Closed-walk bounds for the Γ-matrix Kitaev model on a five-coordinated tetragonal net, K = (1, 1, 1)

Spins 3/2, each with five anticommuting Hermitian matrices Γ that square to 1, sit on an infinite five-coordinated tetragonal net. Its 3D cell has eight sites (A1 to A8), and A7(0,0,−1) is A7 shifted by (0,0,−1) cells. Each cell's 20 bonds form three symmetry classes:
class 1, K₁ = 1: A1–A7(0,0,−1), A2–A3(0,1,0), A4–A5(0,0,1), A6–A8(0,−1,−1) (making dimers)
class 2, K₂ = 1: A1–A3, A1–A8, A2–A4(1,1,0), A2–A7, A3–A5, A4–A6, A5–A8, A6–A7(−1,−1,0) (making squares)
class 3, K₃ = 1: A1–A2, A1–A2(0,−1,−1), A3–A4, A3–A4(1,0,−1), A5–A6, A5–A6(0,1,0), A7–A8, A7–A8(1,0,0) (making chains)
A site uses a different Γ for each of its bonds in H = Σ K ΓᵢΓⱼ. Bound the ground-state energy per site, e, without assuming a flux sector.

Bounds are rounded outwards (lower ones down, upper ones up). Gaps come from the printed bounds.

Kitaev's mapping turns H into free Majorana fermions with conserved bond signs uᵢⱼ = −uⱼᵢ = ±1. For the best signs, e = −⟨|ε|⟩/2, averaged over the eigenvalues ε of Mᵢⱼ = iKuᵢⱼ. Row sums show |ε| ≤ 5. The moments μₙ = ⟨εⁿ⟩ count closed walks, and odd loops cancel against their reverses. Let w₁, w₂, w₃, w₄, w₅, w₆ be the mean product of iu around these loops, from −1 (π flux) to 1:
w₁: A1–A2–A7–A8, four squares a cell
w₂: A1–A3–A5–A8, two squares a cell
w₃: A1–A2–A7–A8–A5–A3, eight hexagons a cell
w₄: A1–A2–A7–A1(0,0,1)–A2(0,−1,0)–A3, eight hexagons a cell
w₅: A1–A3–A2(0,−1,0)–A1(0,0,1)–A7–A8, eight hexagons a cell
w₆: A1–A3–A5–A6(0,1,0)–A8(0,0,−1)–A7(0,0,−1), eight hexagons a cell
With ΣK² = 5 at A1,
  μ₂ = 5
  μ₄ = 45 + 4w₁ + 2w₂
  μ₆ = 485 + 96w₁ + 48w₂ + 12w₃ + 12w₄ + 12w₅ + 12w₆
  μ₈ = 5731 + 1792w₁ + 896w₂ + 400w₃ + 384w₄ + 384w₅ + 384w₆ + 316v
where −1 ≤ v ≤ 1 averages the 150 further loops a cell that 8 steps can trace.

Cauchy–Schwarz gives e ≥ −√μ₂/2 ≥ −1.1181. An even polynomial that touches t = |ε| from above at 2 and 3 uses more:
  1116 + 583t² − 32t⁴ + t⁶ − 1500t = (t − 2)²(t − 3)²(31 + 10t + t²) ≥ 0.
Averaging gives 1500⟨|ε|⟩ ≤ 3076 − 32w₁ − 16w₂ + 12w₃ + 12w₄ + 12w₅ + 12w₆, which is at most 3172, at w₁ = −1, w₂ = −1, w₃ = 1, w₄ = 1, w₅ = 1 and w₆ = 1. So e ≥ −793/750 > −1.0574.

For a trial sector, take u = 1 along each bond as listed, but −1 on A4–A5(0,0,1), A6–A8(0,−1,−1), A1–A2(0,−1,−1), A5–A6, A6(0,1,0)–A8(0,0,−1), A1(0,1,0)–A3(0,1,0) and A3(0,1,0)–A5(0,1,0), repeated by (1,1,0), (1,−1,−1) and (0,0,1). Then w₁ = −1, w₂ = −1, w₃ = 1, w₄ = 1, w₅ = −1 and w₆ = 1, and this sector has μ₄ = 39 and μ₆ = 365. Hölder's inequality gives e ≤ −√(μ₂³/μ₄)/2 ≤ −0.8951, and polynomials under |ε| of degree 8 and 32 give −0.9857 and −1.0247. An uncertified band sum is −1.0259.

Any even polynomial above |ε| on [0, 5] bounds e from below once every loop is given its worst flux. A linear program picks one of each degree, and Sturm's theorem checks it. The last two columns describe the uncertified optimum, and like the gap they use the loop relations.
degree | loop types | e ≥ | with loop relations | relative gap to −1.0247 | touches at t | w₁, w₂, w₃, w₄
2 | 0 | −1.1181 | −1.1181 | 9.1% | 2.2 | –
4 | 2 | −1.0864 | −1.0864 | 6.0% | 2.1, 5.0 | −1, −1
6 | 6 | −1.0533 | −1.0426 | 1.7% | 1.5, 3.2 | −1, −1, 1, 1
8 | 27 | −1.0523 | −1.0396 | 1.5% | 1.4, 3.1, 5.0 | −1, −1, 1, 1
10 | 189 | −1.0523 | −1.0319 | 0.70% | 1.2, 2.5, 3.5 | −0.97, −0.97, 1, 1
Loops of types 1 and 4 merge into one of type 5, whose sign is their product. That relation requires −w₁ + w₄ + w₅ ≤ 1. Without the relations, the optimum at degree 6 has w₁ = −1, w₄ = 1 and w₅ = 1, which makes the left side 3.

The best lower bound is the table's entry for degree 10 with loop relations, from a separate polynomial that isn't printed. So −1.0319 ≤ e ≤ −1.0247. At degree 10 with the loop relations, w₁ ≥ −0.58 would force e ≥ −1.0245, so over 79% of those squares have π flux; and w₂ ≥ −0.46 would force e ≥ −1.0246, so over 73% of those squares have π flux; and w₃ ≤ 0.42 would force e ≥ −1.0245, so over 71% of those hexagons have zero flux. Only w₁, w₂ and w₃ were tested in this way.